Critical couplings of the finite-range well (1 − r)²/r^(3/2), from Birman–Schwinger traces

In the continuum in three dimensions, H = −∇² − g v(r) (ħ = 1, mass ½), with v(r) = (1 − r)²/r^(3/2) for r < 1 and v = 0 beyond. Bound states with ℓ = 0 appear at couplings g₁ < g₂ < …. Bound the first two from the sums Tₙ = Σⱼ gⱼ⁻ⁿ, then repeat for ℓ = 1 and for ℓ = 2.

Bounds are rounded outwards (lower ones down, upper ones up). Percentages come from the printed numbers.

At zero energy the radial function is f, with f″ + 2f′/r = −g v f and f(0) = 1. It joins 1/r at r = 1 when the Jost function D(g) = f(1) + f′(1) vanishes. In f = Σ(−g)ⁿfₙ, with f₀ = 1, the step from v fₙ to fₙ₊₁ turns r^p into r^(p+2)/((p + 2)(p + 3)). With D = Σ(−g)ⁿdₙ, so that dₙ₊₁ = ∫₀¹ r v fₙ dr:

v f₀ = 1/r^(3/2) − 2/√r + √r
f₁ = 4√r/3 − 8r^(3/2)/15 + 4r^(5/2)/35
d₁ = 2 − 4/3 + 2/5 = 16/15 ≈ 1.066667
v f₁ = 4/(3r) − 16/5 + 88r/35 − 16r²/21 + 4r³/35
f₂ = 2r/3 − 8r²/15 + 22r³/105 − 4r⁴/105 + 2r⁵/525
d₂ = 4/3 − 8/5 + 88/105 − 4/21 + 4/175 = 212/525 ≈ 0.4038095
v f₂ = 2/(3√r) − 28√r/15 + 68r^(3/2)/35 − 104r^(5/2)/105 + 152r^(7/2)/525 − 8r^(9/2)/175 + 2r^(11/2)/525
f₃ = 8r^(3/2)/45 − 16r^(5/2)/75 + 272r^(7/2)/2205 − 416r^(9/2)/10395 + 608r^(11/2)/75075 − 32r^(13/2)/34125 + 8r^(15/2)/133875
d₃ = 4/9 − 56/75 + 136/245 − 208/945 + 304/5775 − 16/2275 + 4/7875 = 1865632/23648625 ≈ 0.07888966
v f₃ = 8/45 − 128r/225 + 8024r²/11025 − 181936r³/363825 + 1000304r⁴/4729725 − 27584r⁵/482625 + 14776r⁶/1472625 − 368r⁷/348075 + 8r⁸/133875
f₄ = 4r²/135 − 32r³/675 + 2006r⁴/55125 − 90968r⁵/5457375 + 500152r⁶/99324225 − 3448r⁷/3378375 + 1847r⁸/13253625 − 184r⁹/15663375 + 4r¹⁰/7363125
d₄ ≈ 0.009423152
d₅ ≈ 0.0007597616, d₆ ≈ 0.00004414081

Decimals are shown rounded, and later steps use unrounded values. D is the determinant Π(1 − g/gⱼ) of a positive kernel, so T₁ = d₁, T₂ = d₁T₁ − 2d₂, and so on by Newton's identities:

T₂ = 256/225 − 424/525 = 104/315 ≈ 0.3301587
T₃ = 1664/4725 − 3392/7875 + 1865632/7882875 = 747808/4729725 ≈ 0.1581081
T₄ ≈ 0.16864868 − 0.13332124 + 0.08414897 − 0.03769261 ≈ 0.08178380
T₅ ≈ 0.04318404, T₆ ≈ 0.02294543

Positivity means Tₙ^(−1/n) < g₁ < Tₙ₋₁/Tₙ. By Bonferroni's inequalities, the first zero of D cut off at order n is a lower bound for odd n and an upper one for even n. A validated node count gives 1.876398 < g₁ < 1.876399, and brackets give each printed bound's relative error, from the middle of that interval.

n | Tₙ^(−1/n) | Tₙ₋₁/Tₙ | zero at order n
1 | 0.93 (50%) | none | 0.93 (50%)
2 | 1.74 (7.3%) | 3.24 (73%) | none
3 | 1.849 (1.5%) | 2.09 (11%) | 1.61 (14%)
4 | 1.8699 (0.35%) | 1.934 (3.1%) | 2.02 (7.7%)
5 | 1.8747 (0.091%) | 1.894 (0.94%) | 1.8667 (0.52%)
6 | 1.87593 (0.025%) | 1.8821 (0.30%) | 1.87725 (0.045%)

Four traces also define a 2×2 Ritz problem, (T₁ − gT₂)(T₃ − gT₄) = (T₂ − gT₃)², or g² − 17.48744g + 29.77054 = 0. Its roots G₁ ≈ 1.91129 and G₂ ≈ 15.576 give g₁ ≤ 1.912, 1.6 times closer than T₃/T₄, and g₂ ≤ 15.6. Taking G₂⁻⁴ ≈ 0.0000170 out of T₄ raises that trace's bound from 1.869963 to g₁ ≥ 1.870060, which removes 1.5% of its error. Taking G₁⁻² ≈ 0.27375 out of T₂ gives g₂ ≥ 4.21, which is 24% below the node count's g₂ ≈ 5.5666.

For ℓ = 1, the divisor is (p + 2)(p + 5) and D = f(1) + f′(1)/3:
v f₀ = 1/r^(3/2) − 2/√r + √r
f₁ = 4√r/7 − 8r^(3/2)/27 + 4r^(5/2)/55
d₁ = 2/3 − 4/9 + 2/15 = 16/45 ≈ 0.3555556
v f₁ = 4/(7r) − 272/189 + 12856r/10395 − 656r²/1485 + 4r³/55
f₂ = r/7 − 136r²/945 + 6428r³/93555 − 164r⁴/10395 + r⁵/550
d₂ = 4/21 − 136/567 + 12856/93555 − 164/4455 + 4/825 = 26228/467775 ≈ 0.05606969
v f₂ = 1/(7√r) − 58√r/135 + 46721r^(3/2)/93555 − 27796r^(5/2)/93555 + 13643r^(7/2)/133650 − 1009r^(9/2)/51975 + r^(11/2)/550
f₃ = 4r^(3/2)/189 − 232r^(5/2)/7425 + 186884r^(7/2)/8513505 − 111184r^(9/2)/12629925 + 27286r^(11/2)/12496275 − 4036r^(13/2)/12837825 + 2r^(15/2)/86625
d₃ ≈ 0.005287495
d₄ ≈ 0.0003386579
T₂ = 256/2025 − 52456/467775 = 1336/93555 ≈ 0.01428037
T₃ = 21376/4209975 − 419648/21049875 + 334237208/21070924875 ≈ 0.001004058
T₄ ≈ 0.000356998557 − 0.000800695933 + 0.001879998100 − 0.001354631453 ≈ 0.00008166927
Then g² − 92.95682g + 967.9737 = 0, so 10.52 ≤ g₁ ≤ 12.0 and, from T₃, 13.3 ≤ g₂ ≤ 81.1.

For ℓ = 2, the divisor is (p + 2)(p + 7) and D = f(1) + f′(1)/5:
v f₀ = 1/r^(3/2) − 2/√r + √r
f₁ = 4√r/11 − 8r^(3/2)/39 + 4r^(5/2)/75
d₁ = 2/5 − 4/15 + 2/25 = 16/75 ≈ 0.2133333
v f₁ = 4/(11r) − 400/429 + 8872r/10725 − 304r²/975 + 4r³/75
f₂ = 2r/33 − 200r²/3003 + 1109r³/32175 − 76r⁴/8775 + 2r⁵/1875
d₂ = 4/55 − 40/429 + 8872/160875 − 76/4875 + 4/1875 = 17036/804375 ≈ 0.02117918
d₃ ≈ 0.001309685, d₄ ≈ 0.00005695586
T₂ = 256/5625 − 34072/804375 = 2536/804375 ≈ 0.003152758
T₃ = 40576/60328125 − 272576/60328125 + 4982660048/1268157515625 ≈ 0.00008341870
T₄ ≈ 0.000017795989 − 0.000066772825 + 0.000279399434 − 0.000227823453 ≈ 2.599145×10⁻⁶
Then g² − 235.8683g + 6357.117 = 0, so 24.9 ≤ g₁ ≤ 31.1 and, from T₄, 28.4 ≤ g₂ ≤ 205.

In these two cases node counts give g₁ ≈ 10.889 and 26.849, and g₂ ≈ 18.593 and 38.508, so g₂/g₁ goes from 2.97 to 1.71 and 1.43. Bargmann's 1/T₁ now falls short of g₁ by 74% and 83%, and T₂^(−1/2) by 23% and 34%. Since 15.6 < 24.9, the second ℓ = 0 level binds before the first ℓ = 2 level.